Using the spin of an open shell in a 2-RDM bound: 6 electrons in 6 orbitals of the triplet [CH]=B[CH2]

The triplet C₂H₃B (SMILES [CH]=B[CH2], with its heavy atoms numbered from the left). It lies in the yz plane. Bond lengths in Å: C1–B 1.38; C3–H5 1.08. We keep 6 electrons in 6 localized ROHF/6-31G* orbitals of the triplet, and freeze the other 14. Filled in the mean field: 1 = σ(C3–H5), 2 = πx(C1–B). Half filled: 3 = πy(C1–B), 4 = px(C1) − px(C3). Empty: 5 = πx*(C1–B), 6 = σ*(C3–H5).

H = Σ h_pq E_pq + ½ Σ (pq|rs)(E_pq E_rs − δ_qr E_ps), where E_pq = a_p†a_q + b_p†b_q, and a and b annihilate up and down electrons. Our bounds are for this finite model, defined by these rounded integrals, with h_pq = h_qp, (pq|rs) = (qp|rs) = (rs|pq) and all others zero. Repulsion integrals under 4 were replaced by their mean field. All energies are in millihartree.
h11 = −2394, h22 = −1815, h33 = −1767, h44 = −1903, h55 = −1530, h66 = −1483, h13 = −4, h16 = −156, h24 = 102, h25 = 1, h36 = 5, h45 = 56
(11|11) = 687, (11|22) = 211, (11|33) = 183, (11|44) = 424, (11|55) = 266, (11|66) = 641, (22|22) = 411, (22|33) = 397, (22|44) = 276, (22|55) = 397, (22|66) = 209, (33|33) = 473, (33|44) = 242, (33|55) = 373, (33|66) = 181, (44|44) = 455, (44|55) = 324, (44|66) = 418, (55|55) = 427, (55|66) = 264, (66|66) = 649
(14|14) = 32, (15|15) = 7, (16|16) = 155, (23|23) = 18, (24|24) = 61, (25|25) = 91, (34|34) = 4, (35|35) = 10, (45|45) = 60, (46|46) = 21, (56|56) = 6
(11|13) = 30, (11|16) = 4, (11|24) = −82, (11|25) = −14, (11|36) = −16, (11|45) = −95, (22|13) = −10, (22|16) = 28, (22|24) = 53, (22|25) = 18, (22|36) = 10, (22|45) = 51, (33|13) = −12, (33|16) = 18, (33|24) = 70, (33|25) = 42, (33|36) = 14, (33|45) = 62, (44|13) = 6, (44|16) = 90, (44|24) = −70, (44|25) = −5, (44|45) = −76, (55|13) = −9, (55|16) = 46, (55|24) = 16, (55|25) = −20, (55|36) = 7, (55|45) = 27, (66|13) = 27, (66|16) = −14, (66|24) = −81, (66|25) = −13, (66|36) = −17, (66|45) = −94
(12|14) = −8, (12|46) = −6, (13|16) = −7, (13|24) = −5, (13|45) = −7, (14|15) = −14, (14|26) = −6, (14|46) = 22, (14|56) = −11, (15|46) = −10, (15|56) = 6, (16|24) = −24, (16|36) = 11, (16|45) = −30, (23|34) = 7, (23|35) = 5, (24|25) = 40, (24|36) = 5, (24|45) = 51, (25|45) = 18, (26|46) = −5, (34|35) = 4, (36|45) = 4, (46|56) = −10

How cheaply can we narrow the window on the energy E of the lowest triplet, and how much comes from its spin alone? The variational 2-RDM (two-electron reduced density matrix) lower bound, or bootstrap, is a semidefinite program. Its unknowns are the one- and two-body moments (expectation values), and it minimizes ⟨H⟩ under conditions that the true state meets. The moments that it finds, the minimizer, need not be those of any state. They can be taken real, and averaged over spin rotations and the changes of orbitals' signs that leave H unchanged. For an open shell, averaging over rotations makes the program smaller but the bound weaker. We start with the sum rules ⟨N⟩ = 6, ⟨E_pq N⟩ = 6⟨E_pq⟩ and ⟨S²⟩ = 2, and with ⟨O†O⟩ ≥ 0 for every O that removes two electrons (the P condition), adds two (Q) or moves one (G). Our plan from the start is to take the state with Sz = S in place of the average over rotations. In the first step we compare that with some cheap conditions, and then we set a target for the gap. At each later step we try further conditions, going on to larger ones, up to a limit, if none gains much. We shortlist them by their results, and from that list keep the cheapest that meets the target, or else the cheapest that gains at least nine tenths as much as the best.

For orbital 1, say, α1 = a1†a1, β1 = b1†b1, α1′ = 1 − α1, n1 = E11, m1 = 2 − n1, S1 is its spin, and z1 and s1 project on zero and single occupation. A configuration lists the number of electrons in each orbital. The upper bound comes from a trial state, here the lowest triplet eigenvector, at −7502.924. Its main configurations, with their weights rounded down, are 221100 90.5%, 211110 4.0%, 211200 2.3%, 201120 1.3%, 021102 0.68%, 201210 0.37%. Numbers are computed in floating point unless they are called proved. Proved bounds are rounded outwards. Unproved energies and gains can be off by 1 in their last digit, as we round them so that they add up. Working uses the printed numbers, an expectation value given without working uses the unrounded moments, and a 0 may be a small number rounded.

Step 1. P, Q and G give −7510.497, which leaves a gap of 7.573. We show a few of the moments, rounded, in units of 10⁻⁴. We mostly pick ones that differ a lot from the trial state's, or that a test below depends on.
moment | meaning | trial state | minimizer
z2 | πx(C1–B) empty | 178 | 300
m1m2 | holes in σ(C3–H5) times holes in πx(C1–B) | 25 | 237
m1n5 | holes in σ(C3–H5) times electrons in πx*(C1–B) | 21 | 218
S2·S3 | spin correlation of πx(C1–B) and πy(C1–B) | 131 | 229
S3·S5 | spin correlation of πy(C1–B) and πx*(C1–B) | 54 | 128
E42 | an electron from πx(C1–B) to orbital 4 | −1738 | −1764
E52² | a pair from πx(C1–B) to πx*(C1–B) | −2253 | −2797
Against the trial state, the minimizer changes the terms of H that move no electrons by +10.50. Among the others, it saves most on moving a pair from πx(C1–B) to πx*(C1–B) (−4.96), then an electron from πx(C1–B) to orbital 4 (−2.44), then an electron from orbital 4 to πx*(C1–B) (−2.42).

In this step we search separately for inequalities that involve the total spin, and reserve up to two numbered tests for them, even if other kinds of test promise more. To find the other numbered tests, we scan thousands of simple inequalities at the minimizer, and pick a few that it breaks, favouring short ones with a large estimated gain. For contrast, we sometimes add one that it meets.

(1) While πy(C1–B) holds one electron, the other orbitals have spin ½ or 3/2, to make 1 in all. Then S3·S = ½(S² + S3² − (S − S3)²) is 1 or −½. So S3·S ≤ s3.
⟨S3·S⟩ = ⟨¾ s3 + S1·S3 + S2·S3 + S3·S4 + S3·S5 + S3·S6⟩ = ¾(9928) + 19 + 229 + 2349 + 128 + 26 = 10197
⟨s3 − S3·S⟩ = 9928 − 10197 = −269, which is impossible. The trial state gives 2.5.

(2) Let T = S3 + S6, the spin of πy(C1–B) and σ*(C3–H5), and R = S − T. They must couple to spin 1, so T·S = ½(S² + T² − R²) is 0 if T² = 0, and otherwise has these ranges: T² = ¾, −½ to 1; T² = 2, −1 to 2. So 4 T² − 3 T·S ≥ 0.
⟨T²⟩ = ⟨¾ s3 + ¾ s6 + 2 S3·S6⟩ = ¾(9928) + ¾(13) + 2(26) ≈ 7508
⟨T·R⟩ = ⟨S1·S3 + S2·S3 + S3·S4 + S3·S5 + S1·S6 + S2·S6 + S4·S6 + S5·S6⟩ = 19 + 229 + 2349 + 128 + (−3) + 34 + (−6) + 7 = 2757
With T·S = T² + T·R, ⟨4 T² − 3 T·S⟩ = ⟨T² − 3 T·R⟩ = 7508 − 3(2757) = −763, which is impossible. The trial state gives 70.

(3) The spin of πy(C1–B) can couple to πx(C1–B) only while that holds one electron, and S2·S3 is −¾ in a singlet and ¼ in a triplet. So S2·S3 ≤ ¼ s2.
⟨¼ s2 − S2·S3⟩ = ¼(577) − 229 ≈ −85, which is impossible. The trial state gives 34. Mixing in 85/119 ≈ 71% of the trial state would repair it, so alone it can close at most that much of the gap.

Erdahl's T1 condition is ⟨O†O + OO†⟩ ≥ 0 for any sum O of products of three annihilators. The three-body terms cancel. T2 is like T1, but for products of a creator followed by two annihilators. Braces limit O to some orbitals. Three sets in braces give the orbitals for each of O's three factors. Doublet or quartet limits O to that spin.
A condition's cost is its number of Lagrange multipliers: one for an equation or inequality, and r(r + 1)/2 for each spin block with r rows, which makes 2034 for P, Q and G. Its least eigenvalue is that of its matrix at the current minimizer, in the moments' units, with a row for each distinct product of operators. Its gain is the rise in the bound when we add it and solve again.
Instead of averaging over rotations, we can take the member |ψ⟩ of the multiplet with Sz = S. Its up and down moments are then separate unknowns, the sum rules say that N↑ − 4, N↓ − 2 and S₊ = Σ a_p†b_p annihilate it, and each block has one change in Sz instead of one spin.
To search for good orbitals for a type of condition, we estimate the gains of many choices, solve with up to three of the most promising, and list the best. Other candidates may just take the orbitals of a numbered test. In all we solve with 15 conditions, and list 11.
condition | cost | least eigenvalue | gain
(3) alone | 1 | – | 0.280
(2) alone | 1 | – | 0.749
(1) alone | 1 | – | 0.941
(1) for every choice of orbitals | 6 | – | 0.972
(2) for every choice of orbitals | 15 | – | 1.197
(3) for every choice of orbitals | 30 | – | 0.470
quartet T2 on {2,4,5} | 45 | −134 | 1.483
T1 on {1,3}{2,5}{2,4,5} | 157 | −155 | 1.440
quartet T1 | 210 | −81 | 0.502
quartet T2 on {1,2,4,5} | 300 | −136 | 1.608
P, Q and G for Sz = S | 5772 | – | 6.054
Taking Sz = S gains most in this table, but we put a low cap on the others' cost. Adding all of T1 instead would gain 5.845 at a cost of 2695. As planned, we take Sz = S from now on, and the gap falls to 1.519. We set a target of 0.1.

Step 2. The unit is now 10⁻⁵.
moment | meaning | trial state | minimizer
m1m2 | holes in σ(C3–H5) times holes in πx(C1–B) | 254 | 861
m1n6 | holes in σ(C3–H5) times electrons in σ*(C3–H5) | 3239 | 3551
α2 − β2 | spin density of πx(C1–B) | 5607 | 5942
α3 − β3 | spin density of πy(C1–B) | 99945 | 99722
E61² | a pair from σ(C3–H5) to σ*(C3–H5) | −17188 | −17631

The negative eigenvalues of the whole T1 matrix, over spin orbitals, add up to −3461 in those units, with most weight on products of the orbitals 146 (14%), 156 (9%), 126 (6%) and 125 (5%). Those of T2 add up to −16439, led by 4†16 (5%), 1†16 (5%), 1†14 (4%) and 6†16 (4%).

(4) This tests the amplitude for moving an electron from σ(C3–H5) to σ*(C3–H5) with the T2 operators u = b4†b1b6, v = b5†b1b6 and w = a4†a6b6, writing (u,v) for ⟨u†v + vu†⟩.
(u,u) = ⟨β1β4′β6 + β1′β4β6′⟩ = ⟨β6 + β1′β4 − β1′β6 − β4β6⟩ = 901 + 285 − 901 − 220 = 65
(v,v) = ⟨β1β5′β6 + β1′β5β6′⟩ = ⟨β6 + β1′β5 − β1′β6 − β5β6⟩ = 901 + 93 − 901 − 67 = 26
(w,w) = ⟨α4′α6β6 + α4α6′β6′⟩ = ⟨α4 − α4α6 − α4β6 + α6β6⟩ = 97061 − 722 − 695 + 817 = 96461
(u,v) = ⟨b5†b4β1′ − b5†b4β6⟩ = −48 − (−55) = 7
(u,w) = ⟨a6†b4†b1a4⟩ = −2974
(v,w) = ⟨a6†b5†b1a4⟩ = 1642
For O = 20u − 16v + w, (O,O) = 400(65) + 256(26) + 96461 − 640(7) + 40(−2974) − 32(1642) = −46867, which is impossible. The trial state gives 26526. So alone it can close at most 46867/73393 ≈ 64% of the gap.

(5) X = α6 + β6 − β1′ takes integer values, so X(X − 1) ≥ 0.
⟨½X(X − 1)⟩ = ⟨β1′ − β1′α6 − β1′β6 + α6β6⟩ = 1005 − 935 − 901 + 817 = −14, which is impossible. The trial state gives 28.1.

(6) W = S1·S4 − 3 S1·S2 vanishes unless σ(C3–H5) has an unpaired electron. If only orbital 4 has one too, W ≥ −¾, and if only 2 has, W ≥ −¾. If both have, W is −½ in the quartet and ½ ± ½√13 in the doublets. So, rounding down, W ≥ −(11/8) s1.
⟨(11/8) s1 + S1·S4 − 3 S1·S2⟩ = (11/8)(173) + (−1) − 3(8) ≈ 213, so it holds. The trial state gives 386.

We can ask that a few orbitals have a positive reduced density matrix, with only the electron numbers and spins that the other orbitals can complete. Its higher moments are new unknowns, shared with any other condition on those orbitals. Spin-resolved P, Q and G count only the part of O|ψ⟩ whose spin equals its Sz = M ≥ 0. With O′ = [S₊, O] and O″ = [S₊, O′], its squared norm is ⟨O†O⟩ − ⟨O′†O′⟩/(2M + 2) + ⟨O″†O″⟩/(2(2M + 2)(2M + 3)).
We solve with 12 conditions, and list 9.
condition | cost | least eigenvalue | gain
(4) alone | 1 | – | 0.058
density matrix of {1,6} | 26 | – | 0.025
(5) for every choice of orbitals | 30 | – | 0.004
T2 on {4,5}†{6}{1,6} | 78 | −118 | 0.194
T1 on {1,4,6} | 92 | −101 | 0.202
T2 on {4,5}†{1,6}{1,6} | 116 | −151 | 0.343
spin-resolved Q | 906 | −21 | 0.016
spin-resolved P | 906 | −43 | 0.011
spin-resolved G | 3960 | −108 | 0.191
We keep T2 on {4,5}†{1,6}{1,6}, and the gap falls to 1.176.

Step 3. The unit is now 10⁻⁴.
moment | meaning | trial state | minimizer
m1m2 | holes in σ(C3–H5) times holes in πx(C1–B) | 25 | 105
m2n6 | holes in πx(C1–B) times electrons in σ*(C3–H5) | 24 | 89
α2 − β2 | spin density of πx(C1–B) | 561 | 594
α3 − β3 | spin density of πy(C1–B) | 9994 | 9970
E41E51 | electrons from σ(C3–H5) to orbital 4 and from σ(C3–H5) to πx*(C1–B) | 90 | 246

The negative eigenvalues of T1 add up to −364, led by 146 (11%), 156 (9%), 256 (7%) and 126 (6%). Those of T2 add up to −1652, led by 4†16 (4%), 1†16 (4%), 1†14 (4%) and 2†16 (3%).

(7) X = β2′ + α5 + α6 − β1′ − β4 − β5 takes integer values, so X(X − 1) ≥ 0.
⟨½X(X − 1)⟩ = ⟨β1′ + β4 + β5 − β1′β2′ + β1′β4 − β1′α5 + β1′β5 − β1′α6 − β2′β4 + β2′α5 − β2′β5 + β2′α6 − β4α5 + β4β5 − β4α6 − α5β5 + α5α6 − β5α6⟩ = 103 + 565 + 248 − 48 + 33 − 38 + 12 − 93 − 565 + 447 − 248 + 33 − 309 + 3 − 29 − 144 + 27 − 7 = −10, which is impossible. The trial state gives 18.6. So alone it can close at most 10/28.6 ≈ 35% of the gap.

(8) This tests the amplitude for moving an electron from πx(C1–B) to orbital 4 with the T2 operators u = b2†b1a6, v = b4†a6b6, w = a1†a4a6 and x = b2†a6b6.
(u,u) = ⟨β1β2′α6 + β1′β2α6′⟩ = ⟨β1′ − β1′β2′ − β1′α6 + β2′α6⟩ = −6, which is already impossible
(v,v) = ⟨β4′α6β6 + β4α6′β6′⟩ = ⟨β4 − β4α6 − β4β6 + α6β6⟩ = 592
(w,w) = ⟨α1′α4α6 + α1α4′α6′⟩ = ⟨1 − α1′ − α4 − α6 + α1′α4 + α1′α6 + α4α6⟩ = 345
(x,x) = ⟨β2′α6β6 + β2α6′β6′⟩ = ⟨1 − β2′ − α6 − β6 + β2′α6 + β2′β6 + α6β6⟩ = 9138
(u,v) = ⟨−b2†b6†b4b1⟩ = −23
(u,w) = ⟨a4†b2†b1a1⟩ = −42
(u,x) = ⟨b6†b1 − b6†b1β2′ − b6†b1α6⟩ = −180
(v,w) = ⟨−a1†b6†b4a4⟩ = 5
(v,x) = ⟨b4†b2 − b4†b2α6 − b4†b2β6⟩ = −1597
(w,x) = ⟨−a1†b6†b2a4⟩ = −2
For O = 19u + 3v + 2w + x, (O,O) = 361(−6) + 9(592) + 4(345) + 9138 + 114(−23) + 76(−42) + 38(−180) + 12(5) + 6(−1597) + 4(−2) = −8504, which is impossible. The trial state gives 1684. So alone it can close at most 8504/10188 ≈ 83% of the gap.

T2′ extends T2 by letting each of its two squares add its own single annihilators, on any of the same orbitals, to O.
We solve with 12 conditions, and list 10.
condition | cost | least eigenvalue | gain
(7) alone | 1 | – | 0.014
(8) alone | 1 | – | 0.049
T1 on {1,5,6} | 92 | −7.0 | 0.060
T1 on {1,4,6} | 92 | −5.7 | 0.049
density matrix of {1,4,6} | 205 | – | 0.264
T2 on {2,4,5}†{1,6}{1,6} | 252 | −25 | 0.290
T2′ on {2,4,5}†{1}{6} | 392 | −7.5 | 0.023
spin-resolved P | 906 | −2.7 | 0.004
spin-resolved Q | 906 | −1.5 | 0.014
spin-resolved G | 3960 | −6.6 | 0.113
We keep the density matrix of {1,4,6}, and the gap falls to 0.912.

Step 4.
moment | meaning | trial state | minimizer
m1m2 | holes in σ(C3–H5) times holes in πx(C1–B) | 25 | 109
m2n6 | holes in πx(C1–B) times electrons in σ*(C3–H5) | 24 | 101
α2 − β2 | spin density of πx(C1–B) | 561 | 579
α3 − β3 | spin density of πy(C1–B) | 9994 | 9972
E61E54 | electrons from σ(C3–H5) to σ*(C3–H5) and from orbital 4 to πx*(C1–B) | 255 | 330
Against the trial state, the minimizer changes the terms of H that move no electrons by +1.24. Among the others, it saves most on moving two electrons from σ(C3–H5) and orbital 4 to πx*(C1–B) and σ*(C3–H5) (−0.48), then two electrons from σ(C3–H5) and πx(C1–B) to orbital 4 and σ*(C3–H5) (−0.30), then an electron from σ(C3–H5) to σ*(C3–H5) (−0.24).

The negative eigenvalues of T1 add up to −312, led by 156 (9%), 146 (8%), 126 (7%) and 256 (7%). Those of T2 add up to −1469, led by 4†16 (4%), 1†16 (4%), 1†14 (3%) and 6†16 (3%).

(9) This tests the amplitude for moving an electron from πx(C1–B) to orbital 4 with the T2 operators u = b2†b1b6, v = a4†b1a6, w = b4†b1b6 and x = a1†a4b6.
(u,u) = ⟨β1β2′β6 + β1′β2β6′⟩ = ⟨β1′ − β1′β2′ − β1′β6 + β2′β6⟩ = 2
(v,v) = ⟨β1α4′α6 + β1′α4α6′⟩ = ⟨α6 + β1′α4 − β1′α6 − α4α6⟩ = 9
(w,w) = ⟨β1β4′β6 + β1′β4β6′⟩ = ⟨β6 + β1′β4 − β1′β6 − β4β6⟩ = 13
(x,x) = ⟨α1′α4β6 + α1α4′β6′⟩ = ⟨1 − α1′ − α4 − β6 + α1′α4 + α1′β6 + α4β6⟩ = 346
(u,v) = ⟨a4†b6†b2a6⟩ = 5
(u,w) = ⟨b4†b2β1′ − b4†b2β6⟩ = −1
(u,x) = ⟨a4†b2†b1a1⟩ = −29
(v,w) = ⟨a4†b6†b4a6⟩ = 6
(v,x) = 0
(w,x) = ⟨a4†b4†b1a1⟩ = −5
For O = 11u − 6v + 3w + x, (O,O) = 121(2) + 36(9) + 9(13) + 346 − 132(5) + 66(−1) + 22(−29) − 36(6) − 12(0) + 6(−5) = −581, which is impossible. The trial state gives 970.

We solve with 20 conditions, and list 12. From a long list like this one we also drop some at random, but never the best of all.
condition | cost | least eigenvalue | gain
(9) with any coefficients | 10 | −3.5 | 0.015
T1 on {2,4,5} | 92 | −5.5 | 0.049
density matrix of {1,3,6} | 205 | – | 0.122
T2′ on {1,2} | 216 | 2.0 | 0.000
T2 on {2,4,5}†{1,6}{1,6} | 252 | −18 | 0.159
T2 on {1,2,4}†{6}{1,4} | 384 | −5.7 | 0.020
T1 on {1,4,5,6} | 620 | −9.1 | 0.257
T2 on {1,6}†{2,4,5}{2,4,5} | 642 | −18 | 0.196
spin-resolved Q | 906 | −1.3 | 0.021
spin-resolved P | 906 | −1.2 | 0.002
T2 on {1,3,6}†{2,4}{4,5} | 1020 | −19 | 0.242
spin-resolved G | 3960 | −5.7 | 0.105
We keep T1 on {1,4,5,6}, and the gap falls to 0.655.

Step 5.
moment | meaning | trial state | minimizer
m1m2 | holes in σ(C3–H5) times holes in πx(C1–B) | 25 | 90
m2n6 | holes in πx(C1–B) times electrons in σ*(C3–H5) | 24 | 84
α2 − β2 | spin density of πx(C1–B) | 561 | 584
α3 − β3 | spin density of πy(C1–B) | 9994 | 9975
E61E54 | electrons from σ(C3–H5) to σ*(C3–H5) and from orbital 4 to πx*(C1–B) | 255 | 300

The negative eigenvalues of T1 add up to −223, led by 156 (9%), 256 (8%), 146 (8%) and 126 (7%). Those of T2 add up to −1013, led by 4†16 (4%), 1†16 (3%), 1†14 (3%) and 6†16 (3%).

(10) This tests the amplitude for moving an electron from πx(C1–B) to orbital 4 with the T2 operators u = b2†b1b6, v = a4†b1a6, w = b4†b1b6 and x = a5†b3a6.
(u,u) = ⟨β1β2′β6 + β1′β2β6′⟩ = ⟨β1′ − β1′β2′ − β1′β6 + β2′β6⟩ = 101 − 41 − 86 + 28 = 2
(v,v) = ⟨β1α4′α6 + β1′α4α6′⟩ = ⟨α6 + β1′α4 − β1′α6 − α4α6⟩ = 97 + 82 − 90 − 80 = 9
(w,w) = ⟨β1β4′β6 + β1′β4β6′⟩ = ⟨β6 + β1′β4 − β1′β6 − β4β6⟩ = 87 + 24 − 86 − 11 = 14
(x,x) = ⟨β3α5′α6 + β3′α5α6′⟩ = ⟨α5 − β3α5 + β3α6 − α5α6⟩ = 514 − 4 + 11 − 21 = 500
(u,v) = ⟨a4†b6†b2a6⟩ = 6
(u,w) = ⟨b4†b2β1′ − b4†b2β6⟩ = −9 − (−8) = −1
(u,x) = 0
(v,w) = ⟨a4†b6†b4a6⟩ = 6
(v,x) = ⟨−a5†b1†b3a4⟩ = 47
(w,x) = 0
For O = 10u − 10v + 5w + x, (O,O) = 100(2) + 100(9) + 25(14) + 500 − 200(6) + 100(−1) + 20(0) − 100(6) − 20(47) + 10(0) = −890, which is impossible. The trial state gives 1020. So alone it can close at most 890/1910 ≈ 47% of the gap.

We solve with 20 conditions, and list 12.
condition | cost | least eigenvalue | gain
(10) alone | 1 | – | 0.012
(10) with any coefficients | 10 | −3.6 | 0.013
T1 on {1,2,4,6} | 620 | −11 | 0.096
density matrices of {1,2,6}, {1,3,6}, {2,4,5} and {2,4,6} | 820 | – | 0.205
spin-resolved P | 906 | −0.56 | 0.003
spin-resolved Q | 906 | −1.1 | 0.011
T2′ on {1,6}†{2,4}{4,5} | 972 | −11 | 0.085
T2 on {1,3,6}†{2,4}{4,5} | 1020 | −15 | 0.186
T2 on {1,2,3,4,6}†{1}{2,4,6} | 2310 | −6.2 | 0.032
T1 on {1,2,4,5,6} | 2660 | −14 | 0.296
T2 on {1,2,4,5,6}†{1,6}{1,4,6} | 3320 | −14 | 0.139
spin-resolved G | 3960 | −2.8 | 0.065
We keep T1 on {1,2,4,5,6}, and the gap falls to 0.359.

Step 6.
moment | meaning | trial state | minimizer
m1m2 | holes in σ(C3–H5) times holes in πx(C1–B) | 25 | 57
m2n6 | holes in πx(C1–B) times electrons in σ*(C3–H5) | 24 | 55
α2 − β2 | spin density of πx(C1–B) | 561 | 571
α3 − β3 | spin density of πy(C1–B) | 9994 | 9982
E61E54 | electrons from σ(C3–H5) to σ*(C3–H5) and from orbital 4 to πx*(C1–B) | 255 | 279

The negative eigenvalues of T1 add up to −90, led by 146 (9%), 156 (9%), 126 (7%) and 136 (6%). Those of T2 add up to −411, led by 4†16 (4%), 6†16 (4%), 6†13 (4%) and 1†16 (3%).

We solve with 9 conditions, and list 7.
condition | cost | least eigenvalue | gain
density matrices of {1,2,6}, {1,3,6}, {2,4,5} and {2,4,6} | 820 | – | 0.104
spin-resolved Q | 906 | −1.5 | 0.003
spin-resolved P | 906 | −0.62 | 0.002
T1 on {1,3,4,5,6} | 2660 | −5.0 | 0.147
spin-resolved G | 3960 | −5.9 | 0.043
T2 on {1,3,5,6}†{4,5}{1,2,4} | 4580 | −4.8 | 0.060
T2′ on {1,3,4,6}†{1,6}{1,3,4,6} | 6272 | −5.4 | 0.054
We keep T1 on {1,3,4,5,6}, and the gap falls to 0.212.

We stop here, at our limit of six steps.

The bound falls short of the target. All three spin-resolved conditions, in place of our additions, would leave 1.307. Leaving out each addition in turn would lose 0.000, 0.000, 0.000, 0.216 and 0.147. For comparison, P, Q and G for Sz = S would leave 0.089 with all of T1 at a cost of 8610, or 0.007 with all of T2′ at a cost of 109632.

For the conditions that we kept, the Lagrange multipliers write H as a constant plus terms with nonnegative expectation values (a sum-of-squares certificate, too long to print). Rounding them and the trial state, checking in exact arithmetic and rounding the result outwards proves −7503.137 ≤ E ≤ −7502.924.
Evaluating the certificate in the trial state shows where the remaining gap is, rounded so as to add up: 0.008 in P, 0.013 in Q, 0.105 in G, 0.046 in T1 on {1,2,4,5,6} and 0.040 in T1 on {1,3,4,5,6}. The other conditions have under 0.001 each.